Twelve bosons on Haldane's sphere at 2l = 5 with Gaussian repulsion

N = 12 bosons share the 6 orbitals of one Landau level on a sphere, a finite shell with l = 5/2. That is one flux quantum above the value 2l = (1/2) N − 2 of the Read–Rezayi ν = 2 state. With n_m the number of pairs of angular momentum 2l − m (m even), and Haldane's pseudopotentials V_m as coefficients,
H = 0.42 n₀ + 0.084 n₂ + 0.024 n₄.
These are the rounded values for exp(−r²/2) in the n = 0 Landau level, with r the chord in magnetic lengths ℓ and radius √(5/2). There is no neutralizing background. Bound the ground-state energy E.

After allowing for any numerical error, bounds are rounded outwards (lower ones down, upper ones up), and the certificate's constant down. Gaps come from the printed numbers.

The 3 numbers n_m ≥ 0 sum to 66. Spread evenly over the pair states they give 16.59, the mean energy of all 6,188 states. The occupations 400080 of the L_z orbitals give E ≤ 12.76. An unrestricted condensate (30 ms) gives E ≤ 13.40. The best vector in 252 occupation states (10 ms) gives E ≤ 11.67. Gaps to the best upper bound are given as shares of the 4.92 gained below that mean.

Minimizing ⟨H⟩ over mean n_m, under conditions that every state obeys, bounds E from below. The rank-k density multipole has the square G_k = 12 + 2 Σ R_k(m) n_m ≥ 0, where the 6j symbol in R_k(m) = 6(−1)^m{5/2 5/2 5−m; 5/2 5/2 k} makes it a polynomial in x = (5 − m)(6 − m)/17.5 − 1: R₁ = x, R₂ = (105 x² + 6 x − 35)/64.
With G₁ alone, the minimum 10.36 has n₀ = 43/3 and n₂ = 155/3, where R₁ ≈ 0.714, −0.314 and G₁ = 0. Dually, with rounded multipliers, every V_m ≥ 0.1866 + 0.3267 R₁, and Σ R_k n_m ≥ −6, so E ≥ 66·0.1866 − 6·0.3267 ≥ 10.35.
With G₁ and G₂ alone, the minimum 11.22 has n₀ = 127/7, n₂ = 41 and n₄ = 48/7, where R₂ ≈ 0.357, −0.414, 0.657 and G₁ = G₂ = 0. Dually, again with rounded multipliers, every V_m ≥ 0.2017 + 0.2633 R₁ + 0.0844 R₂, so E ≥ 66·0.2017 − 6·0.3477 ≥ 11.22.
Each row gives the bound, and the multipole that its minimum violates most, both from unrounded n_m.
conditions | E ≥ | gap | worst multipole | time
G_k, k ≤ 1 | 10.36 | 27% | G₂ = −21 | <1 ms
G_k, k ≤ 2 | 11.22 | 9.1% | all ≥ 0 | <1 ms
Onsager's choice, subtracting the potential's own multipole expansion, gives 10.86 (gap 16%).

A rounded certificate for the full linear program subtracts
0.132 G₁ + 0.042 G₂
from H, leaving the constant −2.0880 and pair energies ≥ 0.2014. So E ≥ 66·0.2014 − 2.0880 ≥ 11.20. The best trial state's excess of 0.47 over that sits, by unrounded values, in G₂ (75%) and G₁ (20%), with the other 5% in smaller terms. The unrounded certificate, which isn't printed, proves the stronger 11.22.

In all, 11.22 ≤ E ≤ 11.67, with the lower bound from the unrounded certificate.

The mean n_m at each optimum, and the structure factor from all the unrounded n_m (uncertified):
m | x | spread evenly | linear program | best trial
0 | 0.71 | 34.57 | 18.14 | 19.91
2 | −0.31 | 22.00 | 41.00 | 36.64
4 | −0.89 | 9.43 | 6.86 | 9.45
G_k/12 for k = 1, …, 5, linear program: 0, 0, 3.57, 4.00, 2.64.
Best trial: 0.06, 0.69, 3.20, 3.62, 2.86.

Adding ⟨H⟩ ≤ 11.67 and extremizing each quantity proves that every ground state has 18.14 ≤ ⟨n₀⟩ ≤ 20.08, 35.57 ≤ ⟨n₂⟩ ≤ 41.00, 42.19 ≤ ⟨G₄⟩ ≤ 48.00 and G₁ ≤ 3.36. As L(L + 1) = 8.75 G₁, its angular momentum is L ≤ 4, out of a possible 30.